Do 2sσ and 3dσ cross in PO²²⁺?

An electron in ℝ³ has H = −½Δ − 15/r_A − 8/r_B in atomic units, with A and B fixed R apart. In ξ = (r_A+r_B)/R and η = (r_B−r_A)/R, the level 2sσ has axial angular momentum m = 0, one node in ξ and no node in η, and 3dσ has m = 0, no node in ξ and 2 nodes in η (the names are those of the united atom). Are their energies E(R) ever equal?

Bounds are rounded outwards (lower ones down, upper ones up). The column "apart by at least" and the percentage come from the printed bounds.

2sσ starts from charge 23's 2s as −529/8 + 5290R². At large R, 2sσ becomes A's n = 2 parabolic state with n₁ = 1, n₂ = 0, at −225/8. There it is about −225/8 − 8/R + 8/(5R²).
3dσ starts from charge 23's 3d as −529/18 − (8464/189)R². 1sσ, 2pσ and 3dσ never cross, so at large R they end at −225/2 (n = 1 on A), −32 (n = 1 on B) and −225/8 (n = 2 on A), 3dσ with parabolic numbers n₁ = 0, n₂ = 1. There it is about −225/8 − 8/R − 8/(5R²).
These series put 2sσ lower at small R and 3dσ lower at large R.

With E = −2p²/R², 2r_Ar_B(H−E) is the sum of X = −∂(ξ²−1)∂ + p²(ξ²−1) − 23Rξ on ξ > 1 and Y = −∂(1−η²)∂ + p²(1−η²) − 7Rη on |η| < 1. 2sσ pairs X's second eigenvalue α with Y's lowest β, and 3dσ the lowest with the third. As α + β grows with p and vanishes at the level, a level is above a trial energy exactly when its α + β > 0 there. On Laguerre and Legendre series, X and Y are diagonal plus a sum of squares. Dropping the squares beyond a cut gives exact floors under α and β, and zeroing the coefficients beyond it gives ceilings.
At R = 0.4 and p = 1.8, 2sσ has α ≤ −0.8 and β ≤ 0.6, so α + β ≤ −0.2; 3dσ has α ≥ −7.6 and β ≥ 7.7, so α + β ≥ 0.1. So 2sσ < −2(1.8/0.4)² < 3dσ.
At R = 0.5 and p = 2.25, 2sσ has α ≥ −0.5 and β ≥ 0.7, so α + β ≥ 0.2; 3dσ has α ≤ −8.85 and β ≤ 8.71, so α + β ≤ −0.14. So 3dσ < −2(2.25/0.5)² < 2sσ.
Hence they cross between 0.4 and 0.5. At 0.5, cuts at N Laguerre and L Legendre terms give:
N | L | 3dσ | 2sσ | apart by at least | time
3 | 4 | [−51.8, −40.2] | [−40.4, −39.4] | overlap | 5 ms
3 | 6 | [−41.53, −41.36] | [−39.54, −39.52] | 1.82 | 5 ms

Bisecting [0.4, 0.5], with cuts that enclose each level to 1/30 of their difference before rounding:
R | 2sσ | 3dσ | lower | N, L (each the larger of the two levels')
0.45 | [−40.419, −40.418] | [−40.481, −40.480] | 3dσ | 4, 8
0.42 | [−41.1, −41.0] | [−39.8, −39.7] | 2sσ | 3, 7
0.44 | [−40.63, −40.61] | [−40.25, −40.24] | 2sσ | 3, 7
0.445 | [−40.52, −40.51] | [−40.37, −40.36] | 2sσ | 4, 7
0.448 | [−40.458, −40.457] | [−40.436, −40.434] | 2sσ | 4, 8
0.449 | [−40.439, −40.437] | [−40.459, −40.457] | 3dσ | 4, 8
A crossing lies in [0.448, 0.449], a range of 0.22%. The product RE falls as R grows, by the virial theorem, so the energy there is between 0.449×(−40.438)/0.448 ≥ −40.53 and 0.448×(−40.457)/0.449 ≤ −40.36, using long cuts for 2sσ's floor at 0.449 and its ceiling at 0.448.

There, uncertified, 2sσ has kinetic energy 31.8, ⟨ξ⟩ = 1.72 and ⟨η⟩ = 0.73 in its eigenfunctions of X and Y, and 3dσ has 50.7, 1.37 and −0.06, so the slopes differ by 18.9/0.448 ≈ 42. Both have m = 0, yet the non-crossing rule fails, because α is a further conserved quantity: about −0.664 for 2sσ and −8.18 for 3dσ.

Since RE falls, on a stretch [x, y] the difference 2sσ − 3dσ is at least (y × 2sσ's floor at y − x × 3dσ's ceiling at x)/y:
on [1.116, 1.2], (1.116×36.8 − 1.2×33.9)/1.2 ≥ 0.324;
on [1.026, 1.116], (1.026×37.7 − 1.116×34.2)/1.116 ≥ 0.459;
on [0.93, 1.026], (0.93×38.8 − 1.026×34.7)/1.026 ≥ 0.469;
on [0.831, 0.93], (0.831×40 − 0.93×35.2)/0.93 ≥ 0.541;
on [0.738, 0.831], (0.738×41.1 − 0.831×35.9)/0.831 ≥ 0.600;
on [0.66, 0.738], (0.66×41.7 − 0.738×36.7)/0.738 ≥ 0.592;
on [0.6, 0.66], (0.6×41.9 − 0.66×37.4)/0.66 ≥ 0.690;
on [0.5, 0.503], (0.5×41.3 − 0.503×39.5)/0.503 ≥ 1.55.
With 3 more such stretches, not shown, that excludes a crossing from 0.5 to 1.2.